Confinement by zero-point motion across flat valleys

(a) A particle in four dimensions has H = −∇² + V with V = 8x²z² + 2y²z² + 8y²u² + 18z²u² (ħ²/2m = 1). E₀ is its lowest energy. V vanishes along every axis. Show that the spectrum is discrete all the same, and enclose E₀.
(b) As in (a), with V = 8x²z² + 18y²z² + 8y²u² + 18z²u².

Bounds are rounded outwards (lower ones down, upper ones up), and the constant 1.018 is rounded down. Percentage gaps come from the rounded numbers as printed.

(a) Split each term 2kx²y² of V into equal halves. One borrows a share s of y's kinetic energy, with −s∂²/∂y² + kx²y² ≥ √(sk)|x|, and the other borrows likewise from x. What is left separates, and −μ∂²/∂x² + g|x| ≥ 1.018(μg²)^(1/3) by the first zero of Ai′. That operator has a discrete spectrum, so H has too.

Let x lend 16/25, y lend 4/25, z lend 4/25 and u lend 9/25 to each term that contains it. Then
  x: μ = 1 − (16/25) = 9/25, g = √((4/25)·4) = 4/5, μg² = 144/625
  y: μ = 1 − 2(4/25) = 17/25, g = √((4/25)·1) + √((9/25)·4) = 2/5 + 6/5 = 8/5, μg² = 1088/625
  z: μ = 1 − 3(4/25) = 13/25, g = √((16/25)·4) + √((4/25)·1) + √((9/25)·9) = 8/5 + 2/5 + 9/5 = 19/5, μg² = 4693/625
  u: μ = 1 − 2(9/25) = 7/25, g = √((4/25)·4) + √((4/25)·9) = 4/5 + 6/5 = 2, μg² = 28/25
so E₀ ≥ 1.018[(144/625)^(1/3) + (1088/625)^(1/3) + (4693/625)^(1/3) + (28/25)^(1/3)] > 4.89.

Upper bound. Let ψ² be Gaussian with variances (α, β, δ, ε) and mean 0, so that its kinetic energy is 1/(4α) + 1/(4β) + 1/(4δ) + 1/(4ε). Here ⟨V⟩ = 8αδ + 2βδ + 8βε + 18δε. With α = 1/3, β = 1/3, δ = 1/6 and ε = 1/6, E₀ ≤ (3/4 + 3/4 + 3/2 + 3/2) + (4/9 + 1/9 + 4/9 + 1/2) = 6.

So 4.89 ≤ E₀ ≤ 6.00, a gap of 19% of the upper bound.

(b) Let x lend 9/16, y lend 1/4, z lend 9/64 and u lend 1/4 to each term that contains it. Then
  x: μ = 1 − (9/16) = 7/16, g = √((9/64)·4) = 3/4, μg² = 63/256
  y: μ = 1 − 2(1/4) = 1/2, g = √((9/64)·9) + √((1/4)·4) = 9/8 + 1 = 17/8, μg² = 289/128
  z: μ = 1 − 3(9/64) = 37/64, g = √((9/16)·4) + √((1/4)·9) + √((1/4)·9) = 3/2 + 3/2 + 3/2 = 9/2, μg² = 2997/256
  u: μ = 1 − 2(1/4) = 1/2, g = √((1/4)·4) + √((9/64)·9) = 1 + 9/8 = 17/8, μg² = 289/128
so E₀ ≥ 1.018[(63/256)^(1/3) + (289/128)^(1/3) + (2997/256)^(1/3) + (289/128)^(1/3)] > 5.62.

Upper bound. Here ⟨V⟩ = 8αδ + 18βδ + 8βε + 18δε. With α = 2/5, β = 1/5, δ = 1/5 and ε = 1/5, E₀ ≤ (5/8 + 5/4 + 5/4 + 5/4) + (16/25 + 18/25 + 8/25 + 18/25) = 271/40 < 6.78.

So 5.62 ≤ E₀ ≤ 6.78, a gap of 17% of the upper bound.